Bounds from concavity in the mass-imbalanced Hubbard model on a chain with four-rings, 8-rings and five sites per cell at n = 1

Spin-½ electrons move on an infinite one-dimensional lattice with sites A, B, C, D and E in each cell. Each cell's bonds, with the far end's cell offset in brackets, are of four types:
  α: B–C, D–E
  β: B–E, C–D
  γ: A–C(1), E–A(1)
  δ: B–D(1)
Coordination numbers are 2 for A, and 3 for B, C, D and E.

  H = Σ_bonds [−t↑ T↑_ij − t↓ T↓_ij] + Σ_sites (U/2) q_i²,

with T↑_ij = c†_i↑ c_j↑ + h.c., T↓_ij = c†_i↓ c_j↓ + h.c. and q_i = n_i − 1. Here t↑ = 1, t↓ = 0.4 and U = 2. There is n = 1 electron per site, with any magnetization, and e is the ground-state energy per site. What do energy bounds at other values of U prove about w = ⟨∂H/∂U⟩ per site, in any ground state at U = 2?

Bounds on e and w are rounded outwards (lower ones down, upper ones up). Gaps come from the printed numbers.

Here w = 0.1⟨q_i² on A⟩ + 0.2⟨q_i² on B and D⟩ + 0.2⟨q_i² on C and E⟩, averaged over equivalent terms. The ground state at U = 2 is a trial state at any other U, so e(U) ≤ e(2) + (U − 2)w. A lower bound at a larger U therefore limits w from below, and one at a smaller U from above.

Lower bounds come from Anderson's argument. In a symmetry-averaged state equivalent terms have equal means, so one cell of H − μ Σ q_i has the same mean as any cluster operator h with the same total coefficient for each type of term. That mean is at least the lowest level of h over all particle numbers, or the sum of these if several clusters share h. The equivalent sites are B ~ D and C ~ E. The coefficients are optimized on the sites A0 B1 C1 D1 (I) and B0 C0 E0 D1 (II), and then on B0 C0 D0 E0 A1 D1 C2, there with T_ij and S_i·S_j allowed on further pairs (T_ij = Σ_σ (c†_iσ c_jσ + h.c.) and S_i the spin at i), in 4 s a point. Sites are named by position, so B1 is site B of cell 1. Upper bounds are from matrix-product states of bond dimension up to 56. The gap between the two is given relative to the energy that the upper bound gains over uncorrelated sites, filled at random so as to minimize just the on-site terms. These have energy 0.

At U = 2, with sites numbered from 1 as listed, the coefficients on four sites, at μ = 0, round to
  h on I = −0.47 T↓_23 − 0.47 T↓_34 − 0.8 T↓_13 − 1.22 T↑_23 − 1.22 T↑_34 − 2 T↑_13 + q_1² + 2 q_3².
  h on II = −0.33 T↓_12 − 0.33 T↓_13 − 0.4 T↓_14 − 0.78 T↑_12 − 0.78 T↑_13 − T↑_14 + 1.95 q_1² + 0.05 q_4².
With 0, 1, 2, … electrons the lowest levels are about 3.00, −1.05, −2.36, −2.509, −2.509, −2.509, −2.36, −1.05, 3.00 on I; 2.00, −0.76, −1.313, −1.329, −1.329, −1.329, −1.313, −0.76, 2.00 on II. The proved minima give e ≥ [−2.5093 − 1.3289]/5 ≥ −0.768.

At U = 4, the coefficients on four sites, at μ = 0, round to
  h on I = −0.48 T↓_23 − 0.48 T↓_34 − 0.8 T↓_13 − 1.17 T↑_23 − 1.17 T↑_34 − 2 T↑_13 + 2 q_1² + 4 q_3².
  h on II = −0.32 T↓_12 − 0.32 T↓_13 − 0.4 T↓_14 − 0.83 T↑_12 − 0.83 T↑_13 − T↑_14 + 3.64 q_1² + 0.36 q_4².
The levels are about 6.00, 0.40, −1.54, −1.720, −1.720, −1.720, −1.54, 0.40, 6.00 on I; 4.00, −0.22, −0.82, −0.915, −0.915, −0.915, −0.82, −0.22, 4.00 on II. The proved minima give e ≥ [−1.7196 − 0.9150]/5 ≥ −0.527.

The table's other lower bounds, including all those on 7 sites, come from separate certificates that are not shown. Unless stated otherwise, what follows uses the better lower bound in each row.
U | lower bound, 4 sites | lower bound, 7 sites | upper bound | gap
0 | −1.155 | −1.108 | – | –
0.5 | −1.042 | −0.989 | – | –
1 | −0.940 | −0.881 | −0.735 | 20%
1.5 | −0.849 | −0.784 | – | –
2 | −0.768 | −0.698 | −0.577 | 21%
3 | −0.633 | −0.555 | – | –
4 | −0.527 | −0.449 | −0.379 | 18%
6 | −0.383 | −0.315 | – | –
8 | −0.293 | −0.240 | – | –

The chords from U = 2 are:
  to 0: w ≤ (−0.577 + 1.108)/2 ≤ 0.266
  to 0.5: w ≤ (−0.577 + 0.989)/1.5 ≤ 0.275
  to 1: w ≤ (−0.577 + 0.881) ≤ 0.304
  to 1.5: w ≤ (−0.577 + 0.784)/0.5 ≤ 0.414
  to 3: w ≥ (−0.555 + 0.577) ≥ 0.022
  to 4: w ≥ (−0.449 + 0.577)/2 ≥ 0.064
  to 6: w ≥ (−0.315 + 0.577)/4 ≥ 0.065
  to 8: w ≥ (−0.240 + 0.577)/6 ≥ 0.056
So 0.065 ≤ w ≤ 0.266, from U = 6 and 0. The trial state has 0.136 (uncertified). With four sites the range is 0.048 to 0.289. The short chord to 3 is not the best, and over so small a step the gap 0.121 amounts to 0.12 in w.

At U = 1 the best chords go to 4 and 0: w ≥ (−0.449 + 0.735)/3 ≥ 0.095 and w ≤ (−0.735 + 1.108) ≤ 0.373, against 0.185 in the trial state.
At U = 4 the best chords go to 8 and 2: w ≥ (−0.240 + 0.379)/4 ≥ 0.034 and w ≤ (−0.379 + 0.698)/2 ≤ 0.160, against 0.069 in the trial state.
These two ranges overlap, so they do not prove that w changes at all. Concavity also fills in the table: e(2.5) is at least the average of −0.698 and −0.555, so at least −0.627, and at most −0.577 + 0.5 × (0.266) ≤ −0.444.